# Onsager's bound, improved by the squares of the random-phase approximation: 4 electrons in 4 orbitals of CoH(CH₂)

CoH(CH₂), bent to 120°. Its heavy atoms lie in the xy plane. Bond lengths in Å: Co–H2 1.55. We keep 4 electrons in 4 localized ROHF/def2-SVP orbitals of the triplet, and freeze the other 32. Filled in the mean field: 1 = σ(Co–H2). Half filled: 2 = dz²(Co), 3 = p(C). Empty: 4 = σ*(Co–H2). The exchange integrals (pq|pq) listed below are rounded up, to keep the repulsion positive.

H = Σ h_pq E_pq + ½ Σ (pq|rs) (E_pq E_rs − δ_qr E_ps), where E_pq = a†_p↑ a_q↑ + a†_p↓ a_q↓. It is defined by these rounded integrals, in units of 10 millihartree, with h_pq = h_qp and (pq|rs) = (qp|rs) = (rs|pq). Any others are zero.
h11 = −150, h22 = −161, h33 = −103, h44 = −98, h12 = 6, h13 = −1, h14 = 5, h23 = 2, h24 = 4, h34 = −3
(11|11) = 53, (11|22) = 37, (11|33) = 20, (11|44) = 34, (22|22) = 93, (22|33) = 30, (22|44) = 38, (33|33) = 48, (33|44) = 26, (44|44) = 31
(12|12) = 1, (13|13) = 1, (14|14) = 8, (23|23) = 1, (24|24) = 2, (34|34) = 2
(11|12) = −1, (11|14) = −11, (11|24) = −2, (11|34) = 1, (22|12) = −4, (22|13) = 2, (22|14) = 5, (22|23) = −1, (22|24) = −8, (22|34) = 2, (33|12) = −1, (33|14) = 2, (33|24) = −1, (33|34) = −4, (44|12) = −1, (44|14) = −3, (44|24) = −2, (44|34) = 1
(12|24) = 1

Proved bounds are rounded outwards, the gaps between them come from the printed numbers, and a number after “at most” is rounded up. Means, estimates and other approximate numbers below are rounded one at a time, so a list of them can miss its exact total in the last digit, and one that shows as zero may just be small. The bounds and gains that are used to compare choices come from unrounded coefficients, so a proof with rounded ones can differ from them. Choices that are combined are tuned again together, so their gains do not simply add.

The aim is to bound the lowest energy E of 4 electrons from below, by writing H as nonnegative operators plus a one-electron operator. Write E12 for E_pq with p = 1 and q = 2, n1 = E11, T12 = E12 + E21 and |A|² = A†A.

## The repulsion as a sum of squares

Measure the densities from their mean-field values: δn1 = n1 − 2, δn2 = n2 − 1, δn3 = n3 − 1 and δn4 = n4. Let X_pq be δn_p for p = q and T_pq for p < q, and W = ½ Σ (pq|rs) X_pq X_rs, summed over p ≤ q and r ≤ s. Then H − W = Σ h_pq E_pq + J − S. Here J is the mean field's Hartree potential less its Hartree energy, and S = ½ Σ (pr|rq) E_pq is the self-interaction:
J = −320.5 + 163 n1 + 197 n2 + 118 n3 + 132 n4 − 7 T12 + 2 T13 − 15 T14 − T23 − 13 T24
S = 31.5 n1 + 48.5 n2 + 26 n3 + 21.5 n4 − 2.5 T12 − 6.5 T14 − 0.5 T23 − 5 T24 − 1.5 T34

Completing the square in each X in turn (a Cholesky factorization) writes W as a sum of squares of Hermitian operators, whose weights are all positive: δn1 27, δn2 34, δn3 18, δn4 1.8, T12 0.40, T13 0.44, T14 1.3, T23 0.48, T24 0.31, T34 0.40. Dropping W, as Onsager did, leaves
H ≥ −320.5 − 18.5 n1 − 12.5 n2 − 11 n3 + 12.5 n4 + 1.5 T12 + T13 − 3.5 T14 + 1.5 T23 − 4 T24 − 1.5 T34
A one-electron operator is least when the lowest eigenvectors of its matrix are filled with two electrons each. Its eigenvalues, rounded down, are −19.12, −13.68, −10.4 and 13.68, so E ≥ −320.5 − 2·19.12 − 2·13.68 = −386.1. Here and below, weights and slacks are shown rounded, but the weights' signs and the bounds on the eigenvalues were checked in exact arithmetic.

## A trial state

H is small enough to diagonalize numerically, so we use the ground state and its energy to choose a short trial state, allowing up to seven configurations and 26 determinants in all. For an upper bound, mix these configurations, where |2↑↑0⟩ means a†_1↑ a†_1↓ a†_2↑ a†_3↑ acting on the vacuum, and so on:
φ1 = |2↑↑0⟩
φ2 = |0↑↑2⟩
φ3 = |↑↑↑↓⟩ − 2|↑↓↑↑⟩ + |↓↑↑↑⟩
φ4 = |↑↑20⟩
The determinant |2↑↑0⟩ has the energy −2·150 − 161 − 103 + 53 + 2·37 + 2·20 + 30 − 1 − 1 − 1 = −370. By the Slater–Condon rules, the lower triangle of ⟨φi|H + 370|φj⟩ is
φ1: 0
φ2: 8, 94
φ3: 3, −3, 202
φ4: 1, 0, −4, 35
Take ψ = 50 φ1 − 4 φ2 − φ3 − φ4. Then ⟨ψ|H + 370|ψ⟩ = −1891 and ⟨ψ|ψ⟩ = 2523, so E ≤ −370 − 1891/2523 ≤ −370.74.

## Where the slack is

Dropping W treats every X as if it could stay at zero. But in |2↑↑0⟩ a transition density T_ia, from an orbital i to an emptier orbital a, has ⟨T_ia²⟩ = n_i − n_a, so the loss should be near ½ Σ (n_i − n_a)(ia|ia) = 0.5·1 + 0.5·1 + 8 + 0.5·2 + 0.5·2 = 11. The bounds are in fact about 15.36 apart, of which ⟨W⟩ in ψ is 9.82, and 5.53 is the one-electron operator's mean in ψ above its minimum. Rounding accounts for the remaining 0.01.

## Squares that nearly vanish on the ground state

The de-excitation E_ia gives zero on the mean-field state, so a square built around it wastes little. With a little T_ia added, w E_ia + c T_ia = (w + c) E_ia + c E_ai has the form of an annihilation operator of the random-phase approximation. For any C = Σ c_pq X_pq and w > 0,
|w E_ia + C|²/w = w E_ai E_ia + ½ (T_ia C + C T_ia) + C²/w + ½ [E_ai − E_ia, C].
The two middle terms come out of W. The commutator is a one-electron operator, by [E_pq, E_rs] = δ_qr E_ps − δ_ps E_rq. The first term has to be paid for by the gap between the two orbitals' levels, which are the coefficients of n_i and n_a in the bound on H above. The operator E_ai E_ia is at most 2, and vanishes if a is empty or i is full, so for any split w = u + v with u, v ≥ 0,
2u (2 − n_i) + 2v n_a − w E_ai E_ia ≥ 0.
Subtracting this from H raises level i by 2u and lowers level a by 2v. For an estimate take C = c T_ia alone. It uses up the term ½ K T_ia² of W, where K = (ia|ia), when c + c²/w = K/2, and its commutator c (n_a − n_i) then gains c for each electron that i has more than a. The levels meet when 2w + 2c reaches their gap Δ, which gives c = KΔ/(2K + 2Δ).

| excitation i → a | K | Δ | c | w | estimated gain |
| --- | --- | --- | --- | --- | --- |
| 1 → 2 | 1 | 6 | 0.4 | 2.6 | 0.4 |
| 1 → 3 | 1 | 7.5 | 0.44 | 3.3 | 0.4 |
| 1 → 4 | 8 | 31 | 3.2 | 12.3 | 6.4 |
| 2 → 4 | 2 | 25 | 0.9 | 11.6 | 0.9 |
| 3 → 4 | 2 | 23.5 | 0.92 | 10.8 | 0.9 |

Excitations that share an orbital have to share its distance from the Fermi level, so begin with the best set that share none, leaving out any that gains under a tenth as much as the largest. That is 1 → 4 alone, for an estimated gain of 6.4. Once T_ia² is used up, W can stay positive only if its other terms with T_ia go too. So each further X_pq enters C with about (ia|pq)/(1 + 2c/w), less whatever any other squares already take of that coupling. Since all the levels have to fit around one Fermi level, we take w and its split into u and v from a numerical optimization of every coefficient, and then tune them to suit this rule for C.

For 1 → 4 take u = 0.2 and v = 5.5:
0.8 − 0.4 n1 + 11 n4 − 5.7 E41E14 ≥ 0
|5.7 E14 + C14|²/5.7 ≥ 0, with C14 = 2.71 T14 − 5.6 δn1 + 2.6 δn2 + δn3 − 1.5 δn4
½ [E41 − E14, C14] = −2.71 n1 + 2.71 n4 − 2.05 T14

Subtract all these nonnegative operators from H. An exact Cholesky factorization confirms that what remains of W is still a sum of squares. Its terms in the T_ia² are roughly
0.50 T12² + 0.50 T13² + 0.0016 T14² + 1.0 T24² + 1.0 T34²
Dropping it leaves
H ≥ −321.3 − 15.39 n1 − 12.5 n2 − 11 n3 − 1.21 n4 + 1.5 T12 + T13 − 1.45 T14 + 1.5 T23 − 4 T24 − 1.5 T34
Its eigenvalues, rounded down, are −16.06, −13.88, −10.79 and 0.62, so E ≥ −321.3 − 2·16.06 − 2·13.88 = −381.18.

The lower bound is at most 10.44 below the upper bound. Evaluating each nonnegative part in ψ shows where that slack lies.

| part | slack |
| --- | --- |
| the bound on E41E14 | 0.10 |
| the square for 1 → 4 | 1.53 |
| what remains of W | 3.03 |
| the one-electron part | 5.77 |
| rounding of the total and of the rows above | 0.01 |

## What to add next

- A square for another excitation takes its exchange integral out of W, but competes for the same gaps.
- The bound on E_ai E_ia is loose when both electrons have moved from i to a. Squares of pair operators can put that slack to use. A plain square leaves a loss of K − 2c = K²/(K + Δ), which is roughly twice the pair's true correlation energy, so they should win back about half of that.
- Any sum q of the δn is an integer, so q(q + 1) ≥ 0 and q(q − 1) ≥ 0. Subtracting a multiple of the first spends some of W to lower those orbitals' levels, and of the second to raise them, which can leave more room for u and v.
- A leftover term in T_ia lets the one-electron part mix i and a without paying any repulsion. Centring the squares on another density adds that density's potential, which can cancel the term.

With every coefficient optimized numerically, the inequalities used so far would give about −381.05. The table has a selection of candidates. The last column is how much each candidate would add to that, optimized in the same way (computed, not proved).

| candidate | evidence | gain |
| --- | --- | --- |
| a square for 1 → 2 | what remains of W's T12² term is 0.5 in ψ, and level 2 is now 2.9 above level 1 | 0.75 |
| a square for 1 → 3 | what remains of W's T13² term is 0.5 in ψ, and level 3 is now 4.4 above level 1 | 1.15 |
| a square for 2 → 4 | what remains of W's T24² term is 1.0 in ψ, and level 4 is now 11.3 above level 2 | 2.57 |
| a square for 3 → 4 | what remains of W's T34² term is 1.0 in ψ, and level 4 is now 9.8 above level 3 | 0.61 |
| pair squares for 1 → 4 | ½ K²/(K + Δ) ≈ 0.82 | 0.87 |
| a downward shift of level 2 | now at −12.5 | 0.00 |
| an upward shift of level 2 | now at −12.5 | 1.17 |
| a downward shift of level 3 | now at −11.0 | 1.02 |
| an upward shift of level 3 | now at −11.0 | 0.00 |
| new centres | T24 has the coefficient −4.0, and level 4 is now 11.3 above level 2 | 2.65 |

Go through the best candidates in order of gain, keeping each that still adds enough to those already kept, up to three now and two more in a second and last round. What counts as enough is set afresh in each round, from its best gain and the distance to the upper bound. Take new centres, a square for 2 → 4 and a square for 1 → 3, for a bound of about −376.20. We also tried an upward shift of level 2 on top of the first two, but the gain was only 0.00.

After that the others would add: a square for 1 → 2, 0.70; a square for 3 → 4, 0.61; pair squares for 1 → 4, 0.76; a downward shift of level 2, 0.01; an upward shift of level 2, 0.00; a downward shift of level 3, 0.00; an upward shift of level 3, 0.01.

Take pair squares for 1 → 4 and a square for 1 → 2 as well, for a bound of about −374.75.

## The improved proof

Start again from Onsager's form of H, with new weights and with operators D in place of the C. The weights are found as before, and the D follow the same rule as the C. With that rule and the rounding, the proof can fall short of the optimized bound.

With the pair operator P_p = a_p↓ a_p↑, the bound on E_ai E_ia still holds after subtracting 2u |P_i†|² + 2v |P_a|². Put in their place 2u |P_i† + t P_a†|² + 2v |P_a + t P_i|², which nearly vanish if −t is near the amplitude for moving the pair from i to a. Since 2 (P_a†P_i + P_i†P_a) = T_ia² − 2 E_ai E_ia + n_a − n_i, 2|P_i|² ≤ n_i and 2|P_a†|² ≤ 2 − n_a, that gives
2u (2 − n_i) + 2v n_a + ½ s (T_ia² + n_a − n_i) + u t² (2 − n_a) + v t² n_i − w E_ai E_ia ≥ 0,
where s = 2 (u + v) t and w = u + v + s. We round u t² and v t² up.

For 1 → 4 take u = 0, v = 5.8 and s = 2.2, so that t ≈ 0.19:
−0.89 n1 + 12.7 n4 + 1.1 T14² − 8 E41E14 ≥ 0
|8 E14 + D14|²/8 ≥ 0, with D14 = 2.26 T14 − 7 δn1 + 3.2 δn2 + 1.3 δn3 − 1.9 δn4
½ [E41 − E14, D14] = −2.26 n1 + 2.26 n4 − 2.55 T14

For 2 → 4 take u = 0 and v = 2.9:
5.8 n4 − 2.9 E42E24 ≥ 0
|2.9 E24 + D24|²/2.9 ≥ 0, with D24 = 0.77 T24 − 1.2 δn1 − 4.9 δn2 − 0.6 δn3 − 1.2 δn4 + 0.51 T12
½ [E42 − E24, D24] = −0.77 n2 + 0.77 n4 + 0.255 T14 − 1.85 T24

For 1 → 3 take u = 0.1 and v = 0:
0.4 − 0.2 n1 − 0.1 E31E13 ≥ 0
|0.1 E13 + D13|²/0.1 ≥ 0, with D13 = 0.17 T13 + 0.4 δn2
½ [E31 − E13, D13] = −0.17 n1 + 0.17 n3

For 1 → 2 take u = 0.7 and v = 0:
2.8 − 1.4 n1 − 0.7 E21E12 ≥ 0
|0.7 E12 + D12|²/0.7 ≥ 0, with D12 = 0.29 T12 − 0.3 δn1 − 1.2 δn2 − 0.4 δn3 − 0.3 δn4 + 0.12 T24
½ [E21 − E12, D12] = −0.29 n1 + 0.29 n2 + 0.45 T12 − 0.06 T14

To recentre, replace each X by X − x in the D and in what remains of W, and each E_ia in its square by E_ia − x_ia/2. These squares stay nonnegative, and the commutators don't change. The x are tuned numerically along with the weights, and x_ia tends to have the opposite sign to the leftover coefficient of T_ia:
−0.08 for δn1, 0.08 for δn4, −0.26 for T12, −0.22 for T13, 0.02 for T14, −1.18 for T23, 0.24 for T24, 0.32 for T34
The old squares minus the new ones is linear in the X, and joins the one-electron part. It is Σ (pq|rs) x_pq (X_rs − ½ x_rs) + ½ Σ (w − 2s) x_ia (T_ia − ½ x_ia). That comes to
2.36744 − 1.64 n1 + 0.68 n2 − 0.74 n3 − 0.2 n4 − 0.111 T12 − 0.231 T13 + 0.836 T14 − 1.18 T23 + 0.568 T24 + 0.64 T34

Subtract all these nonnegative operators from H. An exact Cholesky factorization confirms that what remains of W is still a sum of squares. Its terms in the T_ia² are roughly
0.00017 T12² + 0.041 T13² + 0.0016 T14² + 0.0050 T24² + 1.0 T34²
Dropping it leaves
H ≥ −321.33256 − 14.93 n1 − 11.34 n2 − 11.91 n3 − 9.23 n4 + 0.939 T12 + 0.769 T13 − 0.309 T14 + 0.32 T23 − 1.582 T24 − 0.86 T34
Its eigenvalues, rounded down, are −15.31, −12.04, −12.02 and −8.05, so E ≥ −321.33256 − 2·15.31 − 2·12.04 = −376.03256.

The lower bound is at most 5.30 below the upper bound. Evaluating each nonnegative part in ψ shows where that slack lies.

| part | slack |
| --- | --- |
| the bound on E41E14 | 0.17 |
| the square for 1 → 4 | 0.63 |
| the bound on E42E24 | 0.06 |
| the square for 2 → 4 | 0.29 |
| the bound on E31E13 | 0.00 |
| the square for 1 → 3 | 0.31 |
| the bound on E21E12 | 0.01 |
| the square for 1 → 2 | 0.15 |
| what remains of W | 2.01 |
| the one-electron part | 1.65 |
| rounding of the total and of the rows above | 0.02 |

## Result

So, rounding outwards, −376.04 ≤ E ≤ −370.74 is proved for this Hamiltonian. The window is 5.30 wide (about 53 millihartree), against the 0.74 by which the upper bound lies below the mean-field determinant. Diagonalizing in floating point gives E ≈ −370.82, which isn't part of the proof.

# The same method for 4 electrons in 4 orbitals of CoH(CH₂) with its Co–C bond stretched to 2.35 Å

CoH(CH₂), bent to 120°, with its Co–C bond stretched from 1.78 to 2.35 Å. Its heavy atoms lie in the xy plane. Bond lengths in Å: Co–H2 1.55. We keep 4 electrons in 4 localized ROHF/def2-SVP orbitals of the triplet, and freeze the other 32. Filled in the mean field: 1 = σ(Co–H2). Half filled: 2 = dz²(Co), 3 = p(C). Empty: 4 = σ*(H2–Co–C). The exchange integrals (pq|pq) listed below are rounded up, to keep the repulsion positive.

H = Σ h_pq E_pq + ½ Σ (pq|rs) (E_pq E_rs − δ_qr E_ps), where E_pq = a†_p↑ a_q↑ + a†_p↓ a_q↓. It is defined by these rounded integrals, in units of 10 millihartree, with h_pq = h_qp and (pq|rs) = (qp|rs) = (rs|pq). Any others are zero.
h11 = −151, h22 = −161, h33 = −87, h44 = −98, h12 = 4, h13 = −1, h14 = −4, h24 = −2, h34 = 3
(11|11) = 54, (11|22) = 37, (11|33) = 16, (11|44) = 33, (22|22) = 96, (22|33) = 22, (22|44) = 37, (33|33) = 51, (33|44) = 24, (44|44) = 30
(12|12) = 1, (13|13) = 1, (14|14) = 7, (23|23) = 1, (24|24) = 2, (34|34) = 1
(11|12) = −1, (11|14) = 10, (11|24) = 1, (11|34) = −1, (22|12) = −3, (22|13) = 1, (22|14) = −5, (22|23) = −1, (22|24) = 5, (22|34) = −2, (33|14) = −2, (33|24) = 1, (33|34) = 2, (44|12) = −1, (44|14) = 2, (44|24) = 1
(12|24) = −1

The aim is to bound the lowest energy E of 4 electrons from below, by writing H as nonnegative operators plus a one-electron operator.

## The repulsion as a sum of squares

Measure the densities from their mean-field values: δn1 = n1 − 2, δn2 = n2 − 1, δn3 = n3 − 1 and δn4 = n4. Then H − W = Σ h_pq E_pq + J − S.
J = −309.5 + 161 n1 + 192 n2 + 105 n3 + 127 n4 − 5 T12 + T13 + 13 T14 − T23 + 8 T24 − 2 T34
S = 31.5 n1 + 50 n2 + 27 n3 + 20 n4 − 2 T12 + 5.5 T14 − 0.5 T23 + 3 T24 + T34

Completing the square in each X in turn (a Cholesky factorization) writes W as a sum of squares of Hermitian operators, whose weights are all positive: δn1 27, δn2 35, δn3 22, δn4 1.8, T12 0.45, T13 0.49, T14 1.3, T23 0.49, T24 0.40, T34 0.39. Dropping W, as Onsager did, leaves
H ≥ −309.5 − 21.5 n1 − 19 n2 − 9 n3 + 9 n4 + T12 + 3.5 T14 − 0.5 T23 + 3 T24
Its eigenvalues, rounded down, are −22.06, −19.2, −8.98 and 9.72, so E ≥ −309.5 − 2·22.06 − 2·19.2 = −392.02.

## A trial state

H is small enough to diagonalize numerically, so we use the ground state and its energy to choose a short trial state, allowing up to seven configurations and 26 determinants in all. For an upper bound, mix these configurations, where |2↑↑0⟩ means a†_1↑ a†_1↓ a†_2↑ a†_3↑ acting on the vacuum, and so on:
φ1 = |2↑↑0⟩
φ2 = |0↑↑2⟩
φ3 = |↑↑↑↓⟩ − 2|↑↓↑↑⟩ + |↓↑↑↑⟩
The determinant |2↑↑0⟩ has the energy −2·151 − 161 − 87 + 54 + 2·37 + 2·16 + 22 − 1 − 1 − 1 = −371. By the Slater–Condon rules, the lower triangle of ⟨φi|H + 371|φj⟩ is
φ1: 0
φ2: 7, 97
φ3: −3, 3, 213
Take ψ = 50 φ1 − 4 φ2 + φ3. Then ⟨ψ|H + 371|ψ⟩ = −1359 and ⟨ψ|ψ⟩ = 2522, so E ≤ −371 − 1359/2522 ≤ −371.53.

## Where the slack is

Dropping W treats every X as if it could stay at zero. But in |2↑↑0⟩ a transition density T_ia, from an orbital i to an emptier orbital a, has ⟨T_ia²⟩ = n_i − n_a, so the loss should be near ½ Σ (n_i − n_a)(ia|ia) = 0.5·1 + 0.5·1 + 7 + 0.5·2 + 0.5·1 = 9.5. The bounds are in fact about 20.49 apart, of which ⟨W⟩ in ψ is 8.50, and 11.98 is the one-electron operator's mean in ψ above its minimum. Rounding accounts for the remaining 0.01.

## Squares that nearly vanish on the ground state

| excitation i → a | K | Δ | c | w | estimated gain |
| --- | --- | --- | --- | --- | --- |
| 1 → 2 | 1 | 2.5 | 0.4 | 0.9 | 0.4 |
| 1 → 3 | 1 | 12.5 | 0.5 | 5.8 | 0.5 |
| 1 → 4 | 7 | 30.5 | 2.85 | 12.4 | 5.7 |
| 2 → 4 | 2 | 28 | 0.9 | 13.1 | 0.9 |
| 3 → 4 | 1 | 18 | 0.5 | 8.5 | 0.5 |

Excitations that share an orbital have to share its distance from the Fermi level, so begin with the best set that share none, leaving out any that gains under a tenth as much as the largest. That is 1 → 4 alone, for an estimated gain of 5.7. Once T_ia² is used up, W can stay positive only if its other terms with T_ia go too. So each further X_pq enters C with about (ia|pq)/(1 + 2c/w), less whatever any other squares already take of that coupling.

For 1 → 4 take u = 4.9 and v = 3.5:
19.6 − 9.8 n1 + 7 n4 − 8.4 E41E14 ≥ 0
|8.4 E14 + C14|²/8.4 ≥ 0, with C14 = 2.65 T14 + 6.1 δn1 − 3.1 δn2 − 1.2 δn3 + 1.2 δn4
½ [E41 − E14, C14] = −2.65 n1 + 2.65 n4 + 2.45 T14

Subtract all these nonnegative operators from H. An exact Cholesky factorization confirms that what remains of W is still a sum of squares. Its terms in the T_ia² are roughly
0.50 T12² + 0.50 T13² + 0.014 T14² + 1.0 T24² + 0.50 T34²
Dropping it leaves
H ≥ −329.1 − 9.05 n1 − 19 n2 − 9 n3 − 0.65 n4 + T12 + 1.05 T14 − 0.5 T23 + 3 T24
Its eigenvalues, rounded down, are −19.57, −9.15, −8.98 and −0.02, so E ≥ −329.1 − 2·19.57 − 2·9.15 = −386.54.

The lower bound is at most 15.01 below the upper bound.

| part | slack |
| --- | --- |
| the bound on E41E14 | 0.15 |
| the square for 1 → 4 | 0.82 |
| what remains of W | 2.57 |
| the one-electron part | 11.47 |

## What to add next

With every coefficient optimized numerically, the inequalities used so far would give about −386.41. The table has a selection of candidates. The last column is how much each candidate would add to that, optimized in the same way (computed, not proved).

| candidate | evidence | gain |
| --- | --- | --- |
| a square for 1 → 2 | what remains of W's T12² term is 0.5 in ψ, and level 2 is now 10.0 below level 1 | 0.14 |
| a square for 1 → 3 | what remains of W's T13² term is 0.5 in ψ, and level 3 is now 0.1 above level 1 | 0.58 |
| a square for 2 → 4 | what remains of W's T24² term is 1.0 in ψ, and level 4 is now 18.4 above level 2 | 2.06 |
| a square for 3 → 4 | what remains of W's T34² term is 0.5 in ψ, and level 4 is now 8.4 above level 3 | 0.16 |
| pair squares for 1 → 4 | ½ K²/(K + Δ) ≈ 0.65 | 0.76 |
| a downward shift of levels 1 and 4 | now at −9.1 and −0.7 | 0.00 |
| an upward shift of level 2 | now at −19.0 | 8.78 |
| a downward shift of level 3 | now at −9.0 | 8.55 |
| an upward shift of level 3 | now at −9.0 | 0.00 |
| new centres | T24 has the coefficient 3.0, and level 4 is now 18.4 above level 2 | 9.18 |

Take new centres and a square for 2 → 4, for a bound of about −375.53. We also tried an upward shift of level 2 and a downward shift of level 3, each on top of the first, but the gains were only 0.68 and 0.64.

After that the others would add: a square for 1 → 2, 0.43; a square for 1 → 3, 0.29; a square for 3 → 4, 0.21; pair squares for 1 → 4, 0.62; a downward shift of levels 1 and 4, 0.00; an upward shift of level 2, 0.39; a downward shift of level 3, 0.49; an upward shift of level 3, 0.00.

Take pair squares for 1 → 4 and a downward shift of level 3 as well, for a bound of about −374.42.

## The improved proof

Start again from Onsager's form of H, with new weights and with operators D in place of the C.

For 1 → 4 take u = 0, v = 6.1 and s = 2.5, so that t ≈ 0.20:
−0.99 n1 + 13.45 n4 + 1.25 T14² − 8.6 E41E14 ≥ 0
|8.6 E14 + D14|²/8.6 ≥ 0, with D14 = 1.85 T14 + 7 δn1 − 3.5 δn2 − 1.4 δn3 + 1.4 δn4
½ [E41 − E14, D14] = −1.85 n1 + 1.85 n4 + 2.8 T14

For 2 → 4 take u = 0 and v = 3.3:
6.6 n4 − 3.3 E42E24 ≥ 0
|3.3 E24 + D24|²/3.3 ≥ 0, with D24 = 0.8 T24 + 0.7 δn1 + 3.4 δn2 + 0.7 δn3 + 0.7 δn4 − 0.7 T12
½ [E42 − E24, D24] = −0.8 n2 + 0.8 n4 − 0.35 T14 + 1.35 T24

To shift the levels take
8.4 δn3(δn3 + 1) ≥ 0

To recentre, replace each X by X − x in the D and in what remains of W, and each E_ia in its square by E_ia − x_ia/2. The x are tuned numerically along with the weights, and x_ia tends to have the opposite sign to the leftover coefficient of T_ia:
−0.06 for δn1, 0.02 for δn2, 0.04 for δn4, −0.5 for T12, 0.08 for T13, −0.04 for T14, 0.48 for T23, −0.34 for T24, −0.06 for T34
The old squares minus the new ones is linear in the X, and joins the one-electron part. It is Σ (pq|rs) x_pq (X_rs − ½ x_rs) + ½ Σ (w − 2s) x_ia (T_ia − ½ x_ia), less 2λ q(x)(q − ½ q(x)) for each shift λ q(q ± 1), where q(x) is q at X = x. That comes to
1.41199 − 1.36 n1 + 0.9 n2 + 0.06 n3 + 0.04 n4 − 0.2 T12 + 0.1 T13 − 0.972 T14 + 0.46 T23 − 0.661 T24 − 0.04 T34

Subtract all these nonnegative operators from H. An exact Cholesky factorization confirms that what remains of W is still a sum of squares. Its terms in the T_ia² are roughly
0.35 T12² + 0.50 T13² + 0.0020 T14² + 0.0061 T24² + 0.50 T34²
Dropping it leaves
H ≥ −299.68801 − 20.02 n1 − 17.3 n2 − 17.34 n3 − 13.66 n4 + 0.8 T12 + 0.1 T13 + 0.078 T14 − 0.04 T23 + 0.989 T24 − 0.04 T34
Its eigenvalues, rounded down, are −20.25, −17.34, −17.34 and −13.4, so E ≥ −299.68801 − 2·20.25 − 2·17.34 = −374.86801.

The lower bound is at most 3.34 below the upper bound.

| part | slack |
| --- | --- |
| the bound on E41E14 | 0.23 |
| the square for 1 → 4 | 0.38 |
| the bound on E42E24 | 0.07 |
| the square for 2 → 4 | 0.31 |
| 8.4 δn3(δn3 + 1) | 0.00 |
| what remains of W | 1.75 |
| the one-electron part | 0.60 |

## Result

So, rounding outwards, −374.87 ≤ E ≤ −371.53 is proved for this Hamiltonian. The window is 3.34 wide (about 33 millihartree), against the 0.53 by which the upper bound lies below the mean-field determinant. Diagonalizing in floating point gives E ≈ −371.61, which isn't part of the proof.

# The same method for 4 electrons in 4 orbitals of CoH(CH₂) with its Co–C bond stretched to 3.90 Å

CoH(CH₂), bent to 120°, with its Co–C bond stretched from 1.78 to 3.90 Å. Bond lengths in Å: Co–H2 1.55. We keep 4 electrons in 4 localized ROHF/def2-SVP orbitals of the triplet, and freeze the other 32. Filled in the mean field: 1 = σ(Co–H2). Half filled: 2 = d(Co), 3 = p(C). Empty: 4 = σ*(H2–Co–C). The exchange integrals (pq|pq) listed below are rounded up, to keep the repulsion positive.

H = Σ h_pq E_pq + ½ Σ (pq|rs) (E_pq E_rs − δ_qr E_ps), where E_pq = a†_p↑ a_q↑ + a†_p↓ a_q↓. It is defined by these rounded integrals, in units of 10 millihartree, with h_pq = h_qp and (pq|rs) = (qp|rs) = (rs|pq). Any others are zero.
h11 = −152, h22 = −161, h33 = −66, h44 = −100, h12 = 1, h14 = −3, h34 = 2
(11|11) = 54, (11|22) = 38, (11|33) = 12, (11|44) = 30, (22|22) = 97, (22|33) = 13, (22|44) = 34, (33|33) = 54, (33|44) = 22, (44|44) = 28
(12|12) = 1, (14|14) = 7, (24|24) = 1, (34|34) = 1
(11|14) = 10, (11|34) = −1, (22|12) = −1, (22|14) = −5, (22|24) = 1, (22|34) = −1, (33|14) = −2, (33|34) = 2, (44|14) = 2

The aim is to bound the lowest energy E of 4 electrons from below, by writing H as nonnegative operators plus a one-electron operator.

## The repulsion as a sum of squares

Measure the densities from their mean-field values: δn1 = n1 − 2, δn2 = n2 − 1, δn3 = n3 − 1 and δn4 = n4. Then H − W = Σ h_pq E_pq + J − S.
J = −296.5 + 158 n1 + 186 n2 + 91 n3 + 116 n4 − T12 + 13 T14 + T24 − T34
S = 31 n1 + 49.5 n2 + 27.5 n3 + 18.5 n4 − 0.5 T12 + 6 T14 + 0.5 T24 + T34

Completing the square in each X in turn (a Cholesky factorization) writes W as a sum of squares of Hermitian operators, whose weights are all positive: δn1 27, δn2 35, δn3 26, δn4 2.4, T12 0.49, T14 1.4, T24 0.49, T34 0.43. Dropping W, as Onsager did, leaves
H ≥ −296.5 − 25 n1 − 24.5 n2 − 2.5 n3 − 2.5 n4 + 0.5 T12 + 4 T14 + 0.5 T24
Its eigenvalues, rounded down, are −25.82, −24.39, −2.5 and −1.8, so E ≥ −296.5 − 2·25.82 − 2·24.39 = −396.92.

## A trial state

H is small enough to diagonalize numerically, so we use the ground state and its energy to choose a short trial state, allowing up to seven configurations and 26 determinants in all. For an upper bound, mix these configurations, where |2↑↑0⟩ means a†_1↑ a†_1↓ a†_2↑ a†_3↑ acting on the vacuum, and so on:
φ1 = |2↑↑0⟩
φ2 = |0↑↑2⟩
φ3 = |2↑0↑⟩
The determinant |2↑↑0⟩ has the energy −2·152 − 161 − 66 + 54 + 2·38 + 2·12 + 13 − 1 = −365. By the Slater–Condon rules, the lower triangle of ⟨φi|H + 365|φj⟩ is
φ1: 0
φ2: 7, 89
φ3: −1, 0, 15
Take ψ = 50 φ1 − 4 φ2 + 3 φ3. Then ⟨ψ|H + 365|ψ⟩ = −1541 and ⟨ψ|ψ⟩ = 2525, so E ≤ −365 − 1541/2525 ≤ −365.61.

## Where the slack is

Dropping W treats every X as if it could stay at zero. But in |2↑↑0⟩ a transition density T_ia, from an orbital i to an emptier orbital a, has ⟨T_ia²⟩ = n_i − n_a, so the loss should be near ½ Σ (n_i − n_a)(ia|ia) = 0.5·1 + 7 + 0.5·1 + 0.5·1 = 8.5. The bounds are in fact about 31.31 apart, of which ⟨W⟩ in ψ is 7.60, and 23.71 is the one-electron operator's mean in ψ above its minimum.

## Squares that nearly vanish on the ground state

| excitation i → a | K | Δ | c | w | estimated gain |
| --- | --- | --- | --- | --- | --- |
| 1 → 2 | 1 | 0.5 | 0.2 | 0.1 | 0.2 |
| 1 → 4 | 7 | 22.5 | 2.67 | 8.6 | 5.3 |
| 2 → 4 | 1 | 22 | 0.5 | 10.5 | 0.5 |
| 3 → 4 | 1 | 0 | none | none | none |

Excitations that share an orbital have to share its distance from the Fermi level, so begin with the best set that share none, leaving out any that gains under a tenth as much as the largest. That is 1 → 4 alone, for an estimated gain of 5.3. Once T_ia² is used up, W can stay positive only if its other terms with T_ia go too. So each further X_pq enters C with about (ia|pq)/(1 + 2c/w), less whatever any other squares already take of that coupling.

For 1 → 4 take u = 5.9 and v = 0:
23.6 − 11.8 n1 − 5.9 E41E14 ≥ 0
|5.9 E14 + C14|²/5.9 ≥ 0, with C14 = 2.46 T14 + 5.4 δn1 − 2.7 δn2 − 1.1 δn3 + 1.1 δn4
½ [E41 − E14, C14] = −2.46 n1 + 2.46 n4 + 2.15 T14

Subtract all these nonnegative operators from H. An exact Cholesky factorization confirms that what remains of W is still a sum of squares. Its terms in the T_ia² are roughly
0.50 T12² + 0.014 T14² + 0.50 T24² + 0.50 T34²
Dropping it leaves
H ≥ −320.1 − 10.74 n1 − 24.5 n2 − 2.5 n3 − 4.96 n4 + 0.5 T12 + 1.85 T14 + 0.5 T24
Its eigenvalues, rounded down, are −24.53, −11.28, −4.4 and −2.5, so E ≥ −320.1 − 2·24.53 − 2·11.28 = −391.72.

The lower bound is at most 26.11 below the upper bound.

| part | slack |
| --- | --- |
| the bound on E41E14 | 0.07 |
| the square for 1 → 4 | 1.16 |
| what remains of W | 1.67 |
| the one-electron part | 23.20 |
| rounding of the total and of the rows above | 0.01 |

## What to add next

With every coefficient optimized numerically, the inequalities used so far would give about −391.12. The table has a selection of candidates. The last column is how much each candidate would add to that, optimized in the same way (computed, not proved).

| candidate | evidence | gain |
| --- | --- | --- |
| a square for 1 → 2 | what remains of W's T12² term is 0.5 in ψ, and level 2 is now 13.8 below level 1 | 0.18 |
| a square for 2 → 4 | what remains of W's T24² term is 0.5 in ψ, and level 4 is now 19.5 above level 2 | 0.98 |
| a square for 3 → 4 | what remains of W's T34² term is 0.5 in ψ, and level 4 is now 2.5 below level 3 | 0.01 |
| pair squares for 1 → 4 | ½ K²/(K + Δ) ≈ 0.83 | 1.17 |
| a downward shift of levels 1 and 4 | now at −10.7 and −5.0 | 0.00 |
| an upward shift of levels 1 and 4 | now at −10.7 and −5.0 | 0.00 |
| an upward shift of level 2 | now at −24.5 | 18.86 |
| a downward shift of level 3 | now at −2.5 | 12.68 |
| new centres | T14 has the coefficient 1.9, and level 4 is now 5.8 above level 1 | 20.52 |

Take new centres, for a bound of about −370.60. We also tried an upward shift of level 2 and a downward shift of level 3, each on top of that, but the gains were only 2.00 and 1.67.

After that the others would add: a square for 1 → 2, 0.19; a square for 2 → 4, 0.49; a square for 3 → 4, 0.22; pair squares for 1 → 4, 0.63; a downward shift of levels 1 and 4, 0.00; an upward shift of levels 1 and 4, 0.00; an upward shift of level 2, 2.00; a downward shift of level 3, 1.67.

Take an upward shift of level 2 and pair squares for 1 → 4 as well, for a bound of about −367.99. We also tried a downward shift of level 3 on top of the first, but the gain was only 0.20.

## The improved proof

Start again from Onsager's form of H, with new weights and with operators D in place of the C.

For 1 → 4 take u = 8.5, v = 0 and s = 2.6, so that t ≈ 0.15:
34.4 − 18.3 n1 + 1.1 n4 + 1.3 T14² − 11.1 E41E14 ≥ 0
|11.1 E14 + D14|²/11.1 ≥ 0, with D14 = 1.88 T14 + 7.5 δn1 − 3.7 δn2 − 1.5 δn3 + 1.5 δn4
½ [E41 − E14, D14] = −1.88 n1 + 1.88 n4 + 3 T14

To shift the levels take
16.9 δn2(δn2 − 1) ≥ 0

To recentre, replace each X by X − x in the D and in what remains of W, and each E_ia in its square by E_ia − x_ia/2. The x are tuned numerically along with the weights, and x_ia tends to have the opposite sign to the leftover coefficient of T_ia:
−0.06 for δn1, −0.12 for δn3, 0.16 for δn4, −0.44 for T12, −0.1 for T14, −0.48 for T24, 0.16 for T34
The old squares minus the new ones is linear in the X, and joins the one-electron part. It is Σ (pq|rs) x_pq (X_rs − ½ x_rs) + ½ Σ (w − 2s) x_ia (T_ia − ½ x_ia), less 2λ q(x)(q − ½ q(x)) for each shift λ q(q ± 1), where q(x) is q at X = x. That comes to
2.86985 − 1.04 n1 + 1.9 n2 − 3.16 n3 − 0.16 n4 − 0.44 T12 − 1.035 T14 − 0.48 T24 − 0.02 T34

Subtract all these nonnegative operators from H. An exact Cholesky factorization confirms that what remains of W is still a sum of squares. Its terms in the T_ia² are roughly
0.50 T12² + 0.0016 T14² + 0.50 T24² + 0.50 T34²
Dropping it leaves
H ≥ −344.93015 − 5.86 n1 − 5.7 n2 − 5.66 n3 − 5.64 n4 + 0.06 T12 − 0.035 T14 + 0.02 T24 − 0.02 T34
Its eigenvalues, rounded down, are −5.89, −5.69, −5.67 and −5.63, so E ≥ −344.93015 − 2·5.89 − 2·5.69 = −368.09015.

The lower bound is at most 2.49 below the upper bound.

| part | slack |
| --- | --- |
| the bound on E41E14 | 0.09 |
| the square for 1 → 4 | 0.26 |
| 16.9 δn2(δn2 − 1) | 0.00 |
| what remains of W | 2.05 |
| the one-electron part | 0.08 |
| rounding of the total and of the rows above | 0.01 |

## Result

So, rounding outwards, −368.10 ≤ E ≤ −365.61 is proved for this Hamiltonian. The window is 2.49 wide (about 25 millihartree), against the 0.61 by which the upper bound lies below the mean-field determinant. Diagonalizing in floating point gives E ≈ −365.63, which isn't part of the proof.